An electron and a repulsive charge in a spherical cavity with a Robin wall: Temple and Lehmann bounds

In effective atomic units, H = −½∇² + 1/r acts in the 3D continuum region r < 1, with ∂ψ/∂r = −0.25ψ at r = 1. Enclose E, the lowest level with ℓ = 1. Levels are counted within that sector.

Bounds, including intermediate ones, are rounded outwards (lower ones down, upper ones up). Gaps and percentages come from the printed numbers.

If E < ρ ≤ E₂, the second level, then (H − E)(H − ρ) ≥ 0. That gives Temple's E ≥ ⟨H⟩ − variance/(ρ − ⟨H⟩) whenever ⟨H⟩ < ρ. Since 1/r ≥ 1, and the second level without it is at least 17.9, E₂ ≥ 18.90. Rounding down, take ρ = 18.

Put r = x and write the radial function as r f(x). On 0 < x < 1,
  Hf = [−x f″ − 4f′ + 2f]/(2x).
The measure is x⁴ dx, and f needs f′(1) = −(5/4)f(1). The first three basis functions are
  f₁ = 9 − 5x,  Hf₁ = 19/x − 5
  f₂ = 13x − 9x²,  Hf₂ = −26/x + 58 − 9x
  f₃ = 17x² − 13x³,  Hf₃ = −85 + 134x − 13x²
i, j | ⟨fᵢ, fⱼ⟩ | ⟨fᵢ, Hfⱼ⟩ | ⟨Hfᵢ, Hfⱼ⟩
1, 1 | 167/35 | 227/12 | 467/6
1, 2 | 239/56 | 1732/105 | 1759/30
2, 2 | 109/28 | 13361/840 | 7907/105
1, 3 | 965/252 | 2441/168 | 19699/420
2, 3 | 1277/360 | 2537/168 | 10019/120
3, 3 | 1621/495 | 38393/2520 | 14171/126

Alone, f₁ has ⟨H⟩ = 7945/2004 ≈ 3.9646 and variance 0.5946. Subtracting 0.5946/14.04 ≈ 0.0424 gives E ≥ 3.9222.
The 2×2 secular equation 9405ε² − 228284ε + 752502 = 0 has roots 3.9340 and 20.339 (rounded up), so E ≤ 3.9340. Lehmann's vector, which maximizes the Temple bound, is near
  f = 2f₁ + f₂ = 18 + 3x − 9x²,
  Hf = 12/x + 48 − 9x,
with ⟨H⟩ = 14705/3738 ≈ 3.93392 and variance 0.03416. Subtracting 0.03416/14.07 ≈ 0.00243 gives E ≥ 3.93149.
The 3×3 secular equation ε³ − 71.22406ε² + 1216.328ε − 3743.073 ≈ 0 has roots 3.9333, 20.216 and 47.076 (rounded up), so E ≤ 3.9333. Lehmann's vector is near
  f = 9f₁ + 8f₂ − 2f₃ = 81 + 59x − 106x² + 26x³,
  Hf = −37/x + 589 − 340x + 26x²,
with ⟨H⟩ ≈ 3.933250 and variance 0.001804. Subtracting 0.001804/14.07 ≈ 0.000128 gives E ≥ 3.933122.

More polynomials close the gap, which is given relative to Δ = E₂ − E ≈ 16.1:
functions | Ritz upper | Temple with Ritz's vector | Lehmann lower | gap/Δ | seconds
1 | 3.965 | 3.922 | 3.922 | 0.0027 | 0.002
2 | 3.9340 | 3.9314 | 3.9315 | 1.6e-4 | 0.002
3 | 3.933206 | 3.933095 | 3.933128 | 4.8e-6 | 0.004
4 | 3.9331899 | 3.9331885 | 3.9331887 | 7.5e-8 | 0.005

The lower bound that each floor gives, with three functions (the last is min Hψ/ψ for a polynomial with one node):
floor | ρ | Lehmann
potential's minimum | 18.9 | 3.9331443
local energy | 20 | 3.9331845
At ρ = 18, raising the lower bound from 3.933128 to 3.9331887 closes 78% of the 3-function gap.

The sector's lowest level of H + gr² is concave in g, with slope ⟨r²⟩. Local-energy bounds put it above 3.999857 at g = 0.1, above 3.866465 at g = −0.1 and below 3.933190 at g = 0. The two chords give 0.66667 ≤ ⟨r²⟩ ≤ 0.66725.